Exactly solvable pieces for the SU(4) Heisenberg model on the triangular lattice with third-neighbour bonds, J = (1, 1)

SU(4) spins, each with four colours, sit on the infinite triangular lattice with third-neighbour bonds. Its 2D cell has one site (A), and A(1,0) is A shifted by (1,0) cells. Each cell's six bonds form two symmetry classes:
class 1, J₁ = 1: A–A(1,0), A–A(0,1), A–A(1,−1) (first neighbours, making a connected net)
class 2, J₂ = 1: A–A(2,0), A–A(0,2), A–A(2,−2) (third neighbours, making separate nets)
H = Σ J Pᵢⱼ counts each bond once, and Pᵢⱼ swaps two sites' colours. Bound the ground-state energy per site, e.

Decimal bounds are rounded outwards (lower ones down, upper ones up). Gaps and percentages come from the printed numbers.

Let pₖ be the mean of ⟨P⟩ over class k. The classes have 3 and 3 bonds per site, so e = 3p₁ + 3p₂. An operator inequality on a small piece, averaged over its symmetry copies, constrains p₁ and p₂ in any state. Minimizing e under such constraints gives a lower bound. A piece's sites are numbered as listed. The sum C of all swaps within a set equals Σ (column − row) over the boxes of its Young diagram, which has at most four rows, and subsets' diagrams combine by the Littlewood–Richardson rule. Diagrams are given by row lengths, in the order of the C terms.

Single bonds allow −1 ≤ p₁, p₂ ≤ 1, so e ≥ −6, with the optimum p = (−1, −1).

Stars.
(a) On the twelve-arm star {A, A(1,0), A(−1,0), A(0,1), A(0,−1), A(2,0), A(−2,0), A(1,−1), A(−1,1), A(0,2), A(0,−2), A(2,−2), A(−2,2)}, P₁₂+P₁₃+P₁₄+P₁₅+P₁₆+P₁₇+P₁₈+P₁₉+P₁,₁₀+P₁,₁₁+P₁,₁₂+P₁,₁₃ = C(1…13) − C(2…13) has minimum −3, at [4³,1] [4³] (C = 3, 6), [5,4,3,1] [5,4,3] (C = 6, 9), [5,5,2,1] [5,5,2] (C = 9, 12) and others, and next −2. Its six class-1 and six class-2 bonds give 6p₁ + 6p₂ ≥ −3, which the last optimum's −12 violates.
By (a), e = (1/2)(6p₁ + 6p₂) ≥ −3/2, now at p = (0, −1/2).

Simplices gain nothing, as p = (0, −1/2) still satisfies all 3 inequalities kept for these pieces, which aren't listed here.

Complete multipartite pieces.
(b) On the complete bipartite graph of 2 + 4 sites {A, A(1,1), A(2,0), A(1,−1), A(−1,1), A(0,2)}, P₁₃+P₁₄+P₁₅+P₁₆+P₂₃+P₂₄+P₂₅+P₂₆ = C(1…6) − C(3…6) − C(1,2) has minimum −4, at [2,2,1,1] [2,2] [1,1] (C = −5, 0, −1), [3,1³] [3,1] [1,1] (C = −3, 2, −1), [2,2,1,1] [2,1,1] [2] (C = −5, −2, 1) and others, and next −3. Its bonds 1–4, 1–5, 2–3, 2–6 (class 1) and 1–3, 1–6, 2–4, 2–5 (class 2) give 4p₁ + 4p₂ ≥ −4, which the last optimum's −2 satisfies.
They gain nothing, as p = (0, −1/2) still satisfies all 11 inequalities kept for these pieces. The others aren't listed here.

Pieces with weighted inner bonds.
(c) On the 5-site piece {A, A(2,0), A(1,0), A(0,2), A(2,−2)}, 2(P₁₃+P₁₄+P₁₅+P₂₃+P₂₄+P₂₅) − P₁₂ = 2C(1…5) − 2C(3…5) − 3C(1,2) has minimum −7, at [2,1³] [2,1] [1,1] (C = −5, 0, −1), [2,1³] [1³] [2] (C = −5, −3, 1) and [2,2,1] [2,1] [2] (C = −2, 0, 1), and next −5. Its bonds 1–3, 2–3 (class 1) and 1–2, 1–4, 1–5, 2–4, 2–5 (class 2), counted with their weights, give 4p₁ + 7p₂ ≥ −7, which the last optimum's −7/2 satisfies.
They gain nothing, as p = (0, −1/2) still satisfies all 71 inequalities kept for these pieces. The others aren't listed here.

Trial states give upper bounds.
A group of n sites, antisymmetrized in n colours, has P = −1 inside. Between groups of n and m sites with s colours in common, ⟨P⟩ = s/(nm).
Colour {A, A(0,1), A(0,2)} with 1,2,3, {A(0,3), A(0,4), A(−1,4)} with 1,2,4, {A(0,5), A(−2,5), A(−2,7)} with 2,3,4 and {A(0,7), A(0,8), A(−1,8)} with 1,3,4, and repeat by (4,−4) and (1,2). Then p₁ = (8 × (−1) + 26 × 2/9 + 2 × 1/3)/36 = −7/162 and p₂ = (4 × (−1) + 29 × 2/9 + 3 × 1/3)/36 = 31/324, so e ≤ 17/108 < 0.1575.
Colour {A, A(1,0), A(−1,0), A(2,0)} with 1,2,3,4, and repeat by (2,−2) and (1,1). Then p₁ = (3 × (−1) + 9 × 1/4)/12 = −1/16 and p₂ = (2 × (−1) + 10 × 1/4)/12 = 1/24, so e ≤ −1/16 = −0.0625.
Random colours have e = 3/2, and the second state gains 25/16 on that.

Each row keeps the pieces above it, except in the last column. Gaps run from the exact fractions above to the −1/16 of the second state, relative to that gain.
pieces added | inequalities kept for these pieces (the strongest for each left side) | e ≥ | gap | e ≥ from these and single bonds
single bonds | 4 | −6.0000 | 380% | −6.0000
stars | 7 | −1.5000 | 92% | −1.5000
simplices | 3 | −1.5000 | 92% | −6.0000
complete multipartite pieces | 11 | −1.5000 | 92% | −3.0000
pieces with weighted inner bonds | 71 | −1.5000 | 92% | −3.5295
The last column also rests on:
  15p₁ + 5p₂ ≥ −10, from weights 3 (3–5, 3–6, 4–5, 4–6) and 1 (1–3, 1–4, 1–5, 1–6, 2–3, 2–4, 2–5, 2–6) on the octahedron {A, A(1,1), A(1,0), A(0,2), A(0,1), A(2,0)}
  for complete multipartite pieces, e = (3/4)(4p₁ + 4p₂) ≥ −3
  for pieces with weighted inner bonds, e = (6/17)(4p₁ + 7p₂) + (9/85)(15p₁ + 5p₂) ≥ −42/17 − 18/17 = −60/17
Of the inequalities kept in all rows together, 88 aren't printed above, as no bound in the table needs them.

So −1.5000 ≤ e ≤ −0.0625. With e ≤ −1/16, single bonds and the lettered inequalities force p₁ ≤ 0.980; p₂ ≤ 0.980.

Varying J₂ alone also uses:
  6p₁ ≥ −3, from equal weights on the six-arm star {A, A(1,0), A(−1,0), A(0,1), A(0,−1), A(1,−1), A(−1,1)}
  6p₂ ≥ −3, from equal weights on the six-arm star {A, A(2,0), A(−2,0), A(0,2), A(0,−2), A(2,−2), A(−2,2)}
The bound is then a broken line:
J₂ | optimal p | e ≥
0 to 1 | (−1/2, 0) | −3/2
1 to 2 | (0, −1/2) | −(3/2)J₂